Frustrating spins 1/2 and 1 on an 8-site fragment of the face-centred cubic lattice

Sites 1, 3 have spin s = 1; sites 2, 4…8 have spin s = 1/2. H = Σ J Sᵢ·Sⱼ over 14 bonds:
J = 1 on 1–5, 2–5, 3–5, 4–5, 5–6, 5–7, 6–8, 7–8
J = x on 1–3, 1–6, 2–4, 3–7, 5–8, 6–7
As x rises from 0, bound the first point x* at which the ground state's total spin changes.

Bounds are rounded outwards (lower ones down, upper ones up), and the intercepts and slopes of the states' lines are rounded up. Percentages come from the printed bounds.

Write H = A + xB. For x ≤ 0, Lieb–Mattis applies to the sublattices {1,2,3,4,6,7} and {5,8}, of spins 2×1 + 4×1/2 = 4 and 2×1/2 = 1, so S = 3. Let E be the lowest energy with S = 3, and F that of the other 5 sectors. Certified diagonalization (<0.1 s) gives, at x = 0:
S | multiplets | energy ≥ | slope ⟨B⟩ ≤
0 | 19 | −2.001 | −2.250
1 | 43 | −2.430 | −1.293
2 | 40 | −2.910 | 0.089
3 | 22 | −3.399 | 2.477
4 | 7 | −2.022 | 2.346
5 | 1 | 2.499 | 2.751

Split B into solvable pieces, with S(…) summing spins:
  S(1,7)·S(3,6) ≥ −(3/2)×(3/2 + 1) = −3.75
  S₂·S₄ ≥ −(1/2)×(1/2 + 1) = −0.75
  S₅·S₈ ≥ −(1/2)×(1/2 + 1) = −0.75
So B ≥ −3.75 − 0.75 − 0.75 = −5.25. By Weyl, F ≥ −2.91 − 5.25x while E's state at x = 0 gives E ≤ −3.398 + 2.477x, so x* ≥ 0.488/7.727 ≥ 0.0631.

E and F are concave, so they lie above their chords and below their states' lines ⟨A⟩ + x⟨B⟩. The spin holds while one of E's lines is under F's chords, and has changed once one of F's lines is under E's chords. A coarse scan first finds the spin changed at x = 0.5, so start there.
x = 0.5: E ≥ −2.259 with line −3.259 + 2.004x, and F ≥ −3.281 (S = 0) with line −1.866 − 2.828x.
  −3.398 + 2.477x minus F's chord is −0.488 at 0 and 1.1215 at 0.5, so x* ≥ 0.5×0.488/1.6095 ≥ 0.151.
  S = 2's line from x = 0, −2.909 + 0.089x, minus E's chord is 0.49 at 0 and −0.6055 at 0.5, so x* ≤ 0.5×0.49/1.0955 ≤ 0.224.
x = 0.2: E ≥ −2.916 with line −3.384 + 2.346x, and F ≥ −2.913 (S = 2) with line −2.89 − 0.11x.
  [0, 0.2] is safe: at worst, at 0.2, −2.914 < −2.913.
  −3.384 + 2.346x minus F's chord is −0.0018 at 0.2 and 1.07 at 0.5, so x* ≥ 0.2 + 0.3×0.0018/1.0718 ≥ 0.2005.
  −2.89 − 0.11x minus E's chord is 0.004 at 0.2 and −0.686 at 0.5, so x* ≤ 0.2 + 0.3×0.004/0.69 ≤ 0.2018.
x = 0.202: E ≥ −2.9109 with line −3.3843 + 2.3444x, and F ≥ −2.9128 (S = 2) with line −2.89 − 0.1121x.
  −3.3843 + 2.3444x minus F's chord is −0.00242 at 0.2 and 0.0020688 at 0.202, so x* ≥ 0.2 + 0.002×0.00242/0.0044888 ≥ 0.2010.
  −2.89 − 0.1121x minus E's chord is 0.00358 at 0.2 and −0.0017442 at 0.202, so x* ≤ 0.2 + 0.002×0.00358/0.0053242 ≤ 0.2014.

So 0.2010 ≤ x* ≤ 0.2014. The width is 0.20% of the lower end, and Weyl's bound reached 31% of that end. To first order in x, S = 2 would cross at (−2.91 + 3.399)/(2.477 − 0.089) ≈ 0.205. Classical spins start to cant near 0.189. Further diagonalization finds a ground state with S = 2 at x = 0.202; S = 0 at x = 0.5, 1, 1.5, 2, 3, 5 and 10.